Four spinless fermions on a ring with a barrier

Four spinless fermions (ħ = m = 1) move in the continuum on a ring of circumference 4, with −2 ≤ x ≤ 2, in the potential v(x) = 2χ[−0.25, 0.25], where χ is 1 on its interval and 0 elsewhere. They have the softened dipolar repulsion w(r) = 2/(r² + 1)^(3/2) along the chord r = (4/π)|sin(πΔx/4)|. E is the lowest level without flux. What does a flux Φ of half a quantum do?

Bounds, including those on w and one-particle levels, are rounded outwards (lower ones down, upper ones up). Tabulated gaps come from the printed numbers.

The lowest one-particle levels are:
Φ | orbital | free wavenumber | energy to first order in v | certified at least
0 | 1 | 0 | 0 + 0.250 | 0.159
0 | 2, 3 | ±(1/2)π | 1.234 + 0.250 ± 0.225 | 1.256, 1.695
0 | 4, 5 | ±π | 4.935 + 0.250 ± 0.159 | 5.020, 5.380
0 | 6, 7 | ±(3/2)π | 11.103 + 0.250 ± 0.075 | 11.270, 11.459
½ | 1, 2 | ±(1/4)π | 0.308 + 0.250 ± 0.244 | 0.314, 0.690
½ | 3, 4 | ±(3/4)π | 2.776 + 0.250 ± 0.196 | 2.826, 3.247
½ | 5, 6 | ±(5/4)π | 7.711 + 0.250 ± 0.118 | 7.835, 8.114
Dropping w gives E ≥ 0.159 + 1.256 + 1.695 + 5.020 = 8.130, and w ≥ w(4/π) ≥ 0.471 for each of six pairs raises that to 10.956.

A preliminary trial state gives E ≤ 12.91. Bazley's inequality w ≥ P[P(w + c)⁻¹P]⁻¹P − c holds for any projection P and shift c > 0. If P keeps the orbital products with energy under the cutoff 12.91 + 6c, all others stay at or above 12.91, and a finite matrix gives the bound. Projected singly, the pairs in the orbitals (1,2,3,4), even or odd under exchange, would trade means for harmonic means:
pair | number | ⟨w⟩ | 1/⟨1/(w + 0.7)⟩ − 0.7
(1,2) odd | 1 | 1.019 − 0.361 ≈ 0.658 | 0.622
(1,3) odd | 1 | 0.983 − 0.296 ≈ 0.687 | 0.644
(1,4) odd | 1 | 1.015 − 0.106 ≈ 0.909 | 0.846
(2,3) odd | 1 | 0.970 − 0.079 ≈ 0.891 | 0.828
(2,4) odd | 1 | 1.014 − 0.188 ≈ 0.826 | 0.741
(3,4) odd | 1 | 1.012 − 0.199 ≈ 0.813 | 0.733
First order is about 8.130 + 0.658 + 0.687 + 0.909 + 0.891 + 0.826 + 0.813 ≈ 12.914. The cutoff 17.11 keeps seven states and gives 12.825. The best trial state's main configurations in the first eight orbitals have these uncertified weights.
orbitals | energy | in that matrix's lowest state | in the best trial state
(1,2,3,4) | 0.159 + 1.256 + 1.695 + 5.020 = 8.130 | 0.9999 | 0.9987
(1,2,5,6) | 0.159 + 1.256 + 5.380 + 11.270 = 18.065 | left out | 0.0003
(1,3,4,6) | 0.159 + 1.695 + 5.020 + 11.270 = 18.144 | left out | 0.0003
(1,2,4,7) | 0.159 + 1.256 + 5.020 + 11.459 = 17.894 | left out | 0.0003
all others | – | 0.0001 | 0.0004

Rayleigh–Ritz gives upper bounds, and gaps are relative to w's effect, 4.77.
c | cutoff | states | lower | upper | gap | time
0.7 | 17.11 | 7 | 12.825 | 12.916 | 1.9% | 30 ms
1.5 | 21.91 | 20 | 12.886 | 12.905 | 0.40% | 40 ms
3 | 30.91 | 50 | 12.9005 | 12.9033 | 0.059% | 50 ms
7 | 54.91 | 209 | 12.90264 | 12.90279 | 0.0031% | 90 ms
15 | 102.91 | 908 | 12.90266 | 12.90278 | 0.0025% | 0.52 s
So 12.90266 ≤ E ≤ 12.90278. Even without w, the enclosures of the orbital energies would leave a gap of 0.00011. The trial state has ⟨Σw⟩ ≈ 4.76 and largest natural occupations 1.000, 1.000, 1.000, 1.000.

The same method encloses the other state.
state | bound without w | main orbitals and weight | lower | upper | minus E
lowest level at Φ = ½ | 7.077 | (1,2,3,4), over 99% | 11.85692 | 11.85705 | [−1.04586, −1.04561]
The flux lowers the ground state by between 1.04561 and 1.04586.

Other repulsions give:
w | ground state at Φ = 0 | at Φ = ½ | shift
0.2/(r² + 1)^(3/2) | [8.61020, 8.61031] | [7.55725, 7.55737] | [−1.05306, −1.05283]
0.5/(r² + 1)^(3/2) | [9.32707, 9.32719] | [8.27535, 8.27547] | [−1.05184, −1.05160]
1/(r² + 1)^(3/2) | [10.52052, 10.52064] | [9.47082, 9.47095] | [−1.04982, −1.04957]
3/(r² + 1)^(3/2) | [15.27888, 15.27901] | [14.23697, 14.23711] | [−1.04204, −1.04177]